Cutting a sawtooth ring of 5 triangles into fragments: lower bounds in the attractive Hubbard model

The 10 sites have one orbital each, and the 15 bonds are 1–2–3–4–5, 1–5, 1–6, 1–7, 2–6, 2–8, 3–8, 3–9, 4–9, 4–10, 5–7 and 5–10. The Hamiltonian is H = −t Σ hᵢⱼ + U Σ nᵢ↑nᵢ↓, where hᵢⱼ = Σσ (c†ᵢσ cⱼσ + h.c.) hops along a bond. Here t = 1 and U = −6, so energies are in units of t.

We bound E₀, the lowest energy of this finite lattice model with nine electrons, using interacting pieces of at most five sites.

Bounds are rounded outwards (lower ones down, upper ones up). Gaps and percentages come from the printed numbers.

From above, the best determinant found gives −29.475 and a Lanczos vector of spin 1/2 over 52,920 determinants gives E₀ ≤ −31.485, with a hopping energy of −11.3. For a lower bound, put xᵢ = nᵢ − 1 and qᵢ = xᵢ²/2. Since Σxᵢ = −1, the on-site terms equal −6Σqᵢ + 3, and any multiple μ(Σxᵢ + 1) can be subtracted. If H is cut into pieces, E₀ is at least the sum of their lowest eigenvalues, each taken over all electron numbers N and spins S (Anderson's bound).

Start with the bonds. Each term is shared equally among those of the 15 pieces that contain it. Here μ = −1.2, which leaves a constant of 4.2. Like pieces share a row.

piece | how many | N, S | energy ≥
−h₁₂ − 1.5(q₁ + q₂) + 0.3(x₁ + x₂) | 5 | 2, 0 | −2.887
−h₁₆ − 1.5q₁ − 3q₆ + 0.3x₁ + 0.6x₆ | 10 | 2, 0 | −3.475

So E₀ ≥ 4.2 − 5×2.887 − 10×3.475 = −44.985. The pieces' ground states disagree: ⟨q₁⟩ is 0.338 in {1, 2} but 0.381 in {1, 7} (the symmetry-averaged trial state has 0.369). Moving a little of a term to the piece where it contributes the higher energy raises the sum.

The next table tunes the shares, then adds a free-electron piece that spans the whole graph (its minimum is −Σ|one-electron levels|), and then lets overlapping pieces trade terms Sᵢ·Sⱼ, xᵢxⱼ and longer hops that cancel in the sum. Each entry has its own tuned μ. A piece that lies inside a larger one is dropped.

pieces | how many | sites in each | equal | tuned | free piece | trades | gap/hopping energy | seconds
bonds | 15 | 2 | −44.97 | −44.25 | −39.42 | −39.42 | 70% | 0.2
stars (a site and its neighbours) | 5 | 5 | −34.63 | −33.50 | −33.50 | −33.48 | 18% | 0.6
connected triples | 25 | 3 | −38.90 | −35.85 | −35.75 | −35.71 | 37% | 0.6
triangles | 5 | 3 | −35.86 | −35.86 | −35.75 | −35.75 | 38% | 0.1
connected sets of four | 40 | 4 | −37.80 | −34.55 | −34.55 | −34.43 | 26% | 1.9

For the stars, the three steps remove 36%, 0% and 1% of the equal shares' gap.

Here is a whole certificate on the stars, with the shares from the column “tuned” rounded. Here μ = 0.15, which leaves a constant of 2.85. Copies are images under the symmetries of H. A piece's slack is its mean in the symmetry-averaged trial state less its bound.

piece | copies | N, S | energy ≥ | slack
−0.5(h₁₂ + h₂₃) − 0.2(h₁₆ + h₃₈) − 0.8(h₂₆ + h₂₈) − 0.05(q₁ + q₃) − 5.9q₂ − 3(q₆ + q₈) − 0.05(x₁ + x₂ + x₃) − 0.075(x₆ + x₈) | 5 | 4, 0 | −7.273 | 0.406

So E₀ ≥ 2.85 − 5×7.273 = −33.515. The best entry in the table of all the cuts gives −33.48 ≤ E₀ ≤ −31.485.